A Landau-level droplet of nine spin-polarized fermions at L = 54 with second-level Coulomb repulsion: bounds from smaller clusters

Nine spin-polarized fermions in the plane are restricted to one Landau level, with orbitals of angular momentum 0, 1, 2, … and total angular momentum L = 54, which leaves 318 states. A pair of relative angular momentum m (odd) has the energy V_m = [(2m − 1)!!/(2m)!!] (8m − 3)(8m − 11)/[16(2m − 1)(2m − 3)], which is 1/r in the n = 1 level, scaled. Bound the least interaction energy E.

Bounds are rounded outwards (lower ones down, upper ones up), the certificate's constant down, and the first term of each S(x) up. Gaps come from the printed numbers.

The energy is Σ V_m n_m, where n_m ≥ 0 is the mean number of pairs with that m, so conditions on the n_m bound it from below. The m of the 36 pairs sum to 9/2 times the part of L that isn't in the centre of mass, so Σ m n_m ≤ 9·54/2 = 243, a mean m ≤ 27/4. The optimum, on the convex hull of V_m, is n₅ = 4.5 and n₇ = 31.5, with V₅ = 1073/4096 and V₇ ≈ 0.2184, so E ≥ 4.5·(1073/4096) + 31.5·0.2184 → 8.05.

The guiding-centre structure factor at wave number √x is a mean square. Averaged over directions, that says S(x) = 4.5 exp(x/2) + Σ n_m L_m(x) ≥ 0, with Laguerre's L_m. With the first term rounded up, that optimum has S(0.5) ≈ 5.78 + 4.5·(−0.4456) + 31.5·(−0.5183) ≈ −12.6. Imposing it at 19 points up to x = 5 gives 9.76, at n₁ ≈ 8.84, n₅ ≈ 9.62, n₉ ≈ 5.66, n₁₁ ≈ 9.61 and n₁₃ ≈ 2.26 (rounded afterwards). The rounded certificate is V_m ≥ 0.4195 − 0.0183 m + 0.144 L_m(0.5) + 0.000854 L_m(2.5) + 0.000891 L_m(5) for m = 1, 3, …, 53, so E ≥ 36·0.4195 − 0.0183·243 − 0.144·5.78 − 0.000854·15.71 − 0.000891·54.83 ≥ 9.76.

Clusters give another bound. Let e_k(M) be the least energy of k particles with angular momentum M. Any k of the nine have the same energy per pair as the whole, and a mean internal M ≤ 54(k − 1)/8, so the lower convex hull of e_k over all M ≤ 54 bounds that energy. Only M near the mean are listed, but the hull also takes in the others, bounded by diagonalization or by the hull for k − 1.
k = 3, mean M ≤ 27/2: for M = 9 to 18, e₃ ≥ 0.8801, 0.8801, 0.8495, 0.7437, 0.7437, 0.7316, 0.6518, 0.6518, 0.6419, 0.5885. The hull rests on M = 12 and 15, so E ≥ (36/3)·[(1/2)·0.7437 + (1/2)·0.6518] ≥ 8.37.
k = 4, mean M ≤ 81/4: for M = 16 to 25, e₄ ≥ 1.7238, 1.6782, 1.5858, 1.5858, 1.5417, 1.5102, 1.4134, 1.4134, 1.388, 1.3693. The hull rests on M = 18 and 22, so E ≥ (36/6)·[(7/16)·1.5858 + (9/16)·1.4134] ≥ 8.93.
k = 5, mean M ≤ 27: for M = 22 to 32, e₅ ≥ 2.9096, 2.8179, 2.7761, 2.697, 2.6742, 2.6184, 2.5606, 2.5345, 2.4551, 2.4479, 2.3977. The hull rests on M = 25 and 30, so E ≥ (36/10)·[(3/5)·2.697 + (2/5)·2.4551] ≥ 9.36.

From above, the best single configuration, in the orbitals 2, 3, 4, 5, 6, 7, 8, 9, 10, has n₁, n₃, …, n₁₅ ≈ 7.74, 4.79, 5.02, 4.74, 4.58, 3.66, 2.56, 1.65 and, from all its unrounded n_m, E ≤ 10.01. Diagonalization gives 7.59, 4.57, 5.62, 4.65, 4.49, 3.56, 2.53, 1.64 and E ≤ 9.97.
bound | largest matrix | E ≥ | gap/9.97 | time
pairs | 1 | 8.05 | 19% | –
pairs and S(x) | 1 | 9.76 | 2.1% | 30 ms
k = 3 | 27 | 8.37 | 16% | 10 ms
k = 4 | 150 | 8.93 | 10% | 40 ms
k = 5 | 1115 | 9.36 | 6.1% | 1 s

For L = 51 to 56, the best of these methods, rerun at each L, put E in [10.01, 10.28], [9.92, 10.17], [9.84, 10.11], [9.76, 9.97], [9.68, 9.97], [9.60, 9.87].